The ground-state spin of spins 3/2 and 5/2 on an 8-site fragment of the triangular lattice

Sites 1, 3, 7 have spin s = 5/2; sites 2, 4, 5, 6, 8 have spin s = 3/2. H = Σ J Sᵢ·Sⱼ over 14 bonds:
J = 3 on 1–2, 1–4, 3–5, 3–6, 5–7, 7–8
J = 1 on 2–3, 2–4, 2–5, 4–5, 4–7, 5–6, 5–8, 6–8
Without diagonalizing, which total spin from 0 to 15 has the least energy E(S)? M is the total Sᶻ.

Bounds are rounded outwards (lower ones down, upper ones up). Differences and the percentage come from the printed bounds.

Lieb–Mattis fails on the loop 1–2–4–1, with its 3 antiferromagnetic bonds. A best collinear state turns 2, 4, 5, 6, 8 down and frustrates 2–4, 2–5, 4–5, 5–6, 5–8, 6–8, for an energy −88.5 + 2×13.5 = −61.5 and |M| = 0.

S(A) sums the spins on the sites A, and a ⊗ b → c gives the sizes of two spins and of their sum. In a coupled state Sᵢ acts as gᵢS(A) (projection theorem), with g = 1 at first. Joining A to B adds the energy K times the product S(A)·S(B), where K = Σ J gᵢgⱼ over the bonds between them:
  Align S(2,4) to 3: g = 1/2, inner bonds 1×2.25 = 2.25.
  S₇ with S₈, 5/2 ⊗ 3/2 → 1: product (2 − 8.75 − 3.75)/2 = −5.25, K = 3, energy −15.75; g scales by (8.75 − 5.25)/2 = 7/4 and −3/4.
  S₁ with S(2,4), 5/2 ⊗ 3 → 1/2: product (0.75 − 8.75 − 12)/2 = −10, K = 2×3×(1/2) = 3, energy −30; g scales by (8.75 − 10)/0.75 = −5/3 and 8/3.
  S(1,2,4) with S₅, 1/2 ⊗ 3/2 → 2: product (6 − 0.75 − 3.75)/2 = 0.75, K = 2×1×(4/3) = 8/3, energy 2; g scales by (0.75 + 0.75)/6 = 1/4 and 3/4.
  S(1,2,4,5) with S(7,8), 2 ⊗ 1 → 1: product (2 − 6 − 2)/2 = −3, K = 1×(1/3)×(7/4) + 3×(3/4)×(7/4) + 1×(−3/4)×(3/4) = 95/24, energy −11.875; g scales by (6 − 3)/2 = 3/2 and −1/2.
  S₃ with S₆, 5/2 ⊗ 3/2 → 1: product (2 − 8.75 − 3.75)/2 = −5.25, K = 3, energy −15.75; g scales by (8.75 − 5.25)/2 = 7/4 and −3/4.
  S(1,2,4,5,7,8) with S(3,6), 1 ⊗ 1 → 0: product (0 − 2 − 2)/2 = −2, K = 1×(1/2)×(7/4) + 3×(9/8)×(7/4) + 1×(−3/4)×(9/8) + 1×(−3/4)×(3/8) = 181/32, energy −11.3125.
So min E ≤ 2.25 − 2×15.75 − 30 + 2 − 11.875 − 11.3125 = −80.4375, with S = 0. A matrix-product state certifies E(0) ≤ −81.481. Any sector with a lower bound above that is out.

Split H − 8M into solvable pieces, whose minima add up to a lower bound. M′ is a piece's own M:
  0.75 S₁·S₂ − 1.5M′ is least at 5/2 ⊗ 3/2 → 1: 0.75×(−5.25) − 1.5×1 = −5.4375; likewise S₁·S₄
  2 S₃·S₆ − 4M′ is least at 5/2 ⊗ 3/2 → 1: 2×(−5.25) − 4×1 = −14.5; likewise S₇·S₈
  S₆·S₈ − 1.5M′ is least at 3/2 ⊗ 3/2 → 1: −2.75 − 1.5×1 = −4.25
  1.25 S₁·S(2,4) − 2.5M′ is least at 5/2 ⊗ 3 → 3/2: 1.25×(−8.5) − 2.5×(3/2) = −14.375
  S₅·S(3,7) is least at 3/2 ⊗ 5 → 7/2: −9
  0.5 S(1,2,4)² − 2.5M′ is least at spin 3/2: 0.5×3.75 − 2.5×(3/2) = −1.875
  0.5 S(2,3,5)² − 1.5M′ is least at spin 1/2: 0.5×0.75 − 1.5×(1/2) = −0.375; likewise S(4,5,7)²
  0.5 S(3,5,6)² − 2.5M′ is least at spin 3/2: 0.5×3.75 − 2.5×(3/2) = −1.875; likewise S(5,7,8)²
Bonds in several pieces get their full J: 1.25 + 1 + 0.75 = 3 on 1–2; 3×1 = 3 on 3–5; 2 + 1 = 3 on 3–6 (and bonds equivalent by symmetry). The pieces' fields total 2×2.5 + 2×1.5 = 8 on 1, 2, 4, 5; 4 + 2.5 + 1.5 = 8 on 3, 6, 7, 8. Subtract the squares' s(s+1) terms, 40.625. The sum is −2×5.4375 − 2×14.5 − 4.25 − 14.375 − 9 − 1.875 − 2×0.375 − 2×1.875 − 40.625 = −114.5, so at M = S, E(S) ≥ −114.5 + 8S. That reaches −81.481 at S ≈ 4.13, and excludes S ≥ 5.

A moment bound minimizes ⟨H⟩ requiring only ⟨O†O⟩ ≥ 0 for spin polynomials O of a given degree (at degree 3, scalars and vectors on connected sites), and that S² acts as S(S+1) in the moments used. Optimality adds two facts about a sector's lowest state: ⟨[H, Sᵢ·Sⱼ×Sₖ]⟩ = 0, and ⟨[O, [H, O]]⟩ ≥ 0 for O = Σ c Sᵢ·Sⱼ. Certified bounds on E(S) (costs are for S = 0), with a dash where one wasn't run:
S | multiplets | degree 1 (16 moments, <0.1 s) ≥ | degree 2 (230, 0.1 s) ≥ | + optimality (230, 0.3 s) ≥ | + degree 3 (1359, 5 s) ≥ | trial ≤
0 | 661 | −92.386 | −81.794 | −81.739 | −81.739 | −81.481
1 | 1875 | −91.426 | −80.709 | −80.610 | −80.242 | −80.095
2 | 2790 | −89.193 | −78.256 | – | – | –
3 | 3290 | −85.788 | −74.386 | – | – | –
4 | 3355 | −81.187 | −69.184 | – | – | –
At S = 0 the degree 3 minimization didn't converge, so the previous column's bound is repeated.
The spins not listed are already excluded.

Degree 1 removes S = 4; degree 2 removes S = 1, 2 and 3. E(0) is enclosed to 0.258 (0.32% of 81.481). So the ground state has S = 0, as the collinear state suggests. The lowest level of another spin lies between −80.242 + 81.481 = 1.239 and −80.095 + 81.739 = 1.644 higher. In H − hM, no higher spin crosses before h = 1.239.

Uncertified, symmetrized ⟨Sᵢ·Sⱼ⟩ at S = 0 in the last relaxation (trial state in brackets), for one bond of each symmetry class: −4.94 (−4.95) on 1–2, −2.55 (−2.54) on 2–3, 2.19 (2.20) on 2–4, 1.09 (1.10) on 2–5, −4.15 (−4.15) on 3–5, −5.18 (−5.18) on 3–6, 1.89 (1.89) on 5–6, 1.08 (1.10) on 6–8.